The saturation field of the spin-(½, 1) XXZ bond-alternating chain

Each cell n ∈ ℤ has spins aₙ and bₙ of lengths ½ and 1 (ħ = 1), and

H = H₀ − h Sᶻ_total, with H₀ = Σₙ [−(aˣₙbˣₙ + aʸₙbʸₙ) − 3 aᶻₙbᶻₙ + 1.5 (bˣₙaˣₙ₊₁ + bʸₙaʸₙ₊₁) + 4.5 bᶻₙaᶻₙ₊₁].

Bracket h_sat, the least h at which the polarized state is a ground state.

Bounds and percentage ranges are rounded outwards (lower ends down, upper ends up), but values after ≈ are rounded to the nearest. Excesses come from the printed numbers.

The polarized state has ⟨H₀⟩ = −3 × 1/2 + 4.5 × 1/2 = 0.75 per cell. A magnon (one spin lowered by a step) of momentum k costs an eigenvalue of h + T, where the Hermitian matrix T has

T_aa = −1.5, T_bb = −0.75, T_ab = √2 (−0.5 + 0.75 e^(−ik)).

With u = cos k, det(h + T) = h² − 2.25h + 1.5u − 0.5. This is h² − 2.25h + 1 at k = 0 and h² − 2.25h − 2 at k = π. Over all k, the largest root in h occurs at k = π. Below it a magnon lowers the energy, so h_sat ≥ h₁ = (9 + √209)/8 ≈ 2.93210.

For each spin let ν = s − Sᶻ and β = S⁺/√(2s). Then, summing the quadratic form over sites, H = const + β†(h + T)β + V, with

V = Σₙ [−3 ν(aₙ)ν(bₙ) + 4.5 ν(bₙ)ν(aₙ₊₁) + (h − 0.75) ν(bₙ)(ν(bₙ) − 1)/2].

Magnons attract through ν(aₙ)ν(bₙ), so h₁ might not suffice.

N magnons that change H₀ by E prove h_sat ≥ −E/N. A site named twice is lowered twice. On Bloch sums of the magnon pairs a₁b₁, a₁a₂, b₁b₂ and b₁a₃ with momentum 0, H₀ changes by [[−5.25, 0.75√2, 0.75√2, 0], [0.75√2, −3, 0, 0.75√2], [0.75√2, 0, −1.5, 0.75√2], [0, 0.75√2, 0.75√2, −2.25]], with lowest level at most −5.9999, so h_sat ≥ 2.9999, above h₁. Each row below limits the span from the first magnon to the last, in sites ordered a₁, b₁, a₂, …, which cramps the larger N.

N | greatest span | states | momentum | mean span | h_sat ≥ | above h₁?
2 | 48 | 97 | 0 | 1.6 | 3.1198 | yes
3 | 24 | 600 | π | 1.6 | 3.1191 | yes
4 | 12 | 644 | 0 | 6.5 | 3.1233 | yes
5 | 8 | 404 | π | 5.6 | 3.1046 | yes
6 | 6 | 144 | 0 | 5.0 | 3.1094 | yes

The four magnons favour a₁b₁a₃b₃ (22%), a₁b₁a₄b₄ (11%) and a₁a₂a₃b₃ (5.4%), with the rest spread over other configurations. A matrix-product state of bond dimension 16 has ⟨H₀⟩ ≤ −2.40730 and ⟨Sᶻ⟩ ≥ 0.50000 per cell, which gives h_sat ≥ (0.75 + 2.40730)/(1.5 − 0.50000) ≥ 3.1573.

From above, H is the sum of the translates of

K = −(aˣ₁bˣ₁ + aʸ₁bʸ₁) − 3 aᶻ₁bᶻ₁ + (3/2) (bˣ₁aˣ₂ + bʸ₁aʸ₂) + (9/2) bᶻ₁aᶻ₂ − h[(1/2) (aᶻ₁ + aᶻ₂) + bᶻ₁],

whose polarized state lies below all its states with 1, 2, 3 and 4 magnons beyond h ≈ 9.2662, 2.254, 1.946 and 0.000, so h_sat ≤ 9.267. Longer runs of sites, and added terms that cancel between translates, give these upper bounds:

best cluster tried of each length | equal shares | best terms added | excess over 3.1573 | time
a₁b₁a₂ | 9.267 | 3.279 | 3.9% | 0.04 s
b₁…a₃ | 4.720 | 3.265 | 3.4% | 0.07 s
b₁…b₃ | 4.113 | 3.193 | 1.1% | 0.1 s
a₁…b₃ | 5.231 | 3.185 | 0.88% | 0.3 s
b₁…b₄ | 3.774 | 3.170 | 0.40% | 2 s

So 3.1573 ≤ h_sat ≤ 3.170, which exceeds h₁ by 7.6 to 8.2%. The lower bound comes from the matrix-product state, and the upper from the row b₁…b₄, by separate certificates that are not printed.

With coupling g on bᶻₙaᶻₙ₊₁, and 2, 3 and 4 magnons kept within spans of only 32, 16 and 10 sites, which can understate or hide their binding:

g | h₁ | reached at | from 2 to 4 magnons | best upper bound on a₁…b₃
1.125 | (−45 + 5√137)/32 ≈ 0.4226 | k = π | 0.9031 (N = 3) | 0.9096
2.25 | (−9 + √809)/16 ≈ 1.2152 | k = π | 1.6372 (N = 3) | 1.6431
6.75 | (45 + 5√41)/16 ≈ 4.8135 | k = π | 4.8999 (N = 2) | 4.9532
9 | (18 + √86)/4 ≈ 6.8184 | k = π | 6.8265 (N = 2) | 6.8517
13.5 | (63 + √641)/8 ≈ 11.0397 | k = π | not needed | 11.0398